The vorticity at which a superconducting disc nucleates in a non-uniform field

The linearized Ginzburg–Landau operator H = (−i∇ − A)² acts on the continuum disc r < 1, with ∂ψ/∂r = 0 at r = 1. The field is B = 12r², so A_φ = 3r³. Which angular factor e^(imφ) has the lowest level E, and what is E?

Bounds are rounded outwards (lower ones down, upper ones up). Gaps come from the printed numbers.

The enclosed flux is Φ = 3r⁴ quanta, and sector m has the potential (m − Φ)²/r². Since 0 ≤ Φ ≤ 3, any m < 0 or m > 3 has a higher potential everywhere than the nearer of those two, and can't be lowest. Put x = r² and write the radial function as r^|m| f(x). For f > 0 obeying the boundary conditions, a sector's lowest level lies within the range of Hf/f (Barta). When its numerator and denominator are expanded in x^j(1 − x)^(n − j), with n the larger degree, Hf/f is a weighted mean of the ratios of their coefficients. Numerical solutions suggest separating the sectors at 2.4.

m = 0: Hf = −4x f″ − 4f′ + 9x³ f, with f′(1) = 0.
  f = 9 − 4x − x² + 2x³, f′ = −4 − 2x + 6x²,
  Hf/f = (16 + 16x − 72x² + 81x³ − 36x⁴ − 9x⁵ + 18x⁶)/(9 − 4x − x² + 2x³).
The ratios are 16/9 ≈ 1.78, 112/50 ≈ 2.24, 248/114 ≈ 2.18, 273/138 ≈ 1.98, 175/95 ≈ 1.84, 50/36 ≈ 1.39, 14/6 ≈ 2.33, all below 2.4.

m = 1: Hf = −4x f″ − 8f′ − (6x − 9x³)f, with f′(1) = −½f(1).
  f = 17 − 6x − 4x² + 3x³, f′ = −6 − 8x + 9x²,
  Hf/f = (48 − 6x − 108x² + 177x³ − 72x⁴ − 36x⁵ + 27x⁶)/(17 − 6x − 4x² + 3x³).
The ratios are 48/17 ≈ 2.82, 282/96 ≈ 2.94, 582/221 ≈ 2.63, 645/267 ≈ 2.42, 471/180 ≈ 2.62, 177/65 ≈ 2.72, 30/10 ≈ 3.00, all above 2.4.

m = 2: Hf = −4x f″ − 12f′ − (12x − 9x³)f, with f′(1) = −f(1).
  f = 5 − 4x + x², f′ = −4 + 2x,
  Hf/f = (48 − 92x + 48x² + 33x³ − 36x⁴ + 9x⁵)/(5 − 4x + x²).
The ratios are 48/5 ≈ 9.60, 148/21 ≈ 7.05, 160/35 ≈ 4.57, 105/29 ≈ 3.62, 46/12 ≈ 3.83, 10/2 ≈ 5.00, all above 2.4.

m = 3: Hf = −4x f″ − 16f′ − (18x − 9x³)f, with f′(1) = −(3/2)f(1).
  f = 5 − 3x, f′ = −3,
  Hf/f = (48 − 90x + 54x² + 45x³ − 27x⁴)/(5 − 3x).
The ratios are 48/5 ≈ 9.60, 102/17 ≈ 6.00, 72/21 ≈ 3.43, 75/11 ≈ 6.82, 30/2 ≈ 15.00, all above 2.4.

So the ground state has m = 0. Polynomials fitted to flatten Hf/f about the numerical energies, checked exactly, for it and for m = 1, which lies about 0.747 higher:
degree | E ≥ | E ≤ | m = 1 level ≥ | ≤ | E's gap/splitting | seconds
3 | 1.76 | 2.19 | 2.65 | 2.78 | 0.58 | 0.01
4 | 1.944 | 2.006 | 2.684 | 2.756 | 0.083 | 0.01
6 | 1.9715 | 1.9749 | 2.7189 | 2.7215 | 0.0046 | 0.02
8 | 1.973119 | 1.973163 | 2.720195 | 2.720208 | 5.9e-5 | 0.03
11 | 1.973140489 | 1.973140545 | 2.720201456 | 2.720201474 | 7.5e-8 | 0.04

The candidate sectors' lowest levels are about 1.973 (m = 0), 2.720 (m = 1), 4.806 (m = 2) and 8.751 (m = 3).

The lowest sector as B is scaled:
factor | m | lower | upper
0.3 | 0 | 0.2001 | 0.2002
0.55 | 0 | 0.6547 | 0.6548
0.85 | 0 | 1.4795 | 1.4796
1 | 0 | 1.9731 | 1.9732
1.1 | 0 | 2.3208 | 2.3209